A renormalized lower bound for a spin-½ chain with XX, ZZ and Z terms

Each site n ∈ ℤ has a spin ½, with Pauli matrices Xₙ, Yₙ, Zₙ, and

H = Σₙ [XₙXₙ₊₁ − 0.75 ZₙZₙ₊₁ − Zₙ].

Bound the ground-state energy per site, e, by consistent marginals that a matrix-product tensor compresses.

Bounds are rounded outwards (lower ones down, upper ones up). Gaps come from the printed numbers.

Take the matrix-product state with A(↑) = [[5, 0], [0, −1]] and A(↓) = [[0, −2], [2, 0]]. On the entries 11, 12, 22 of a symmetric M, its transfer map M → ΣAMAᵀ is [[25, 0, 4], [0, −9, 0], [4, 0, 1]], with leading eigenvalue 13 + 4√10 ≈ 25.65. Contracting with the fixed point [[0.860, 0], [0, 0.140]] (shown rounded) on both sides gives ⟨XₙXₙ₊₁⟩ = −0.3157, ⟨ZₙZₙ₊₁⟩ = 0.9000 and ⟨Zₙ⟩ = 0.9014, so e ≤ −1.8921. Bond dimension χ = 16 gives e ≤ −1.893953. The best product state found has −1.750000, which puts the correlation energy at about 0.143953. Gaps to −1.893953, in brackets below, are fractions of that.

Minimizing the energy over density matrices of a window whose left and right marginals agree gives e ≥ −2.165 on 2 sites (188%), −1.931 on 3 (26%), −1.907 on 4 (9.1%), −1.8979 on 5 (2.7%), −1.8954 on 6 (1.0%), −1.89450 on 7 (0.38%) and −1.89417 on 8 (0.15%), the last in 16 s.

Beyond six sites, keep only ω = (1⊗W⊗1)ρ(1⊗W⊗1)ᵀ, of side 4χ², where W sends the inner spins to the product of their matrices: ↑↑ → [[25, 0], [0, 1]], ↑↓ → [[0, −10], [−2, 0]], ↓↑ → [[0, 2], [10, 0]], ↓↓ → [[−4, 0], [0, −4]], and so on. If R and L multiply in one more spin's matrix on the right and on the left, the next length's ω′ ⪰ 0 has tr_right ω′ = (1⊗R)ω(1⊗R)ᵀ and tr_left ω′ = (L⊗1)ω(L⊗1)ᵀ. The state is also averaged over the rotation by π about z, which the six-site ρ must respect. The true state meets all these conditions whatever the tensor, so each entry below is a lower bound on e. A column ends when it stalls, closes the gap or grows costly.

sites | side of ρ | the tensor above | a χ = 3 tensor with energy −1.893878 | a χ = 4 tensor with energy −1.893953
8 | 256 | −1.89417 (0.15%), 0.1 s | −1.89417 (0.15%), 0.3 s | −1.89417 (0.15%), 3 s
12 | 4096 | −1.893985 (0.022%), 0.2 s | −1.893978 (0.017%), 1 s | −1.893961 (0.0056%), 14 s
16 | 65536 | −1.893983 (0.021%), 0.3 s | −1.893974 (0.015%), 2 s | −1.893955 (0.0014%), 29 s
24 | 2²⁴ | −1.893983 (0.021%), 0.6 s | −1.893974 (0.015%), 5 s | not run

Compression leaves a gap of 0.000002 at best in this table, 109 times smaller than the 0.000217 of eight full sites. A random χ = 2 tensor gives −1.893991 (0.026%) on 12 sites. Altogether −1.893955 ≤ e ≤ −1.893953. The lower bound comes from the table's entry for 16 sites and χ = 4, and the upper from the state with χ = 16, by separate certificates that are not printed.

uncertified mean | optimum on 16 sites, χ = 4 | a trial state of large χ
XₙXₙ₊₁ | −0.2903 | −0.2903
ZₙZₙ₊₁ | 0.9160 | 0.9160
Zₙ | 0.9167 | 0.9167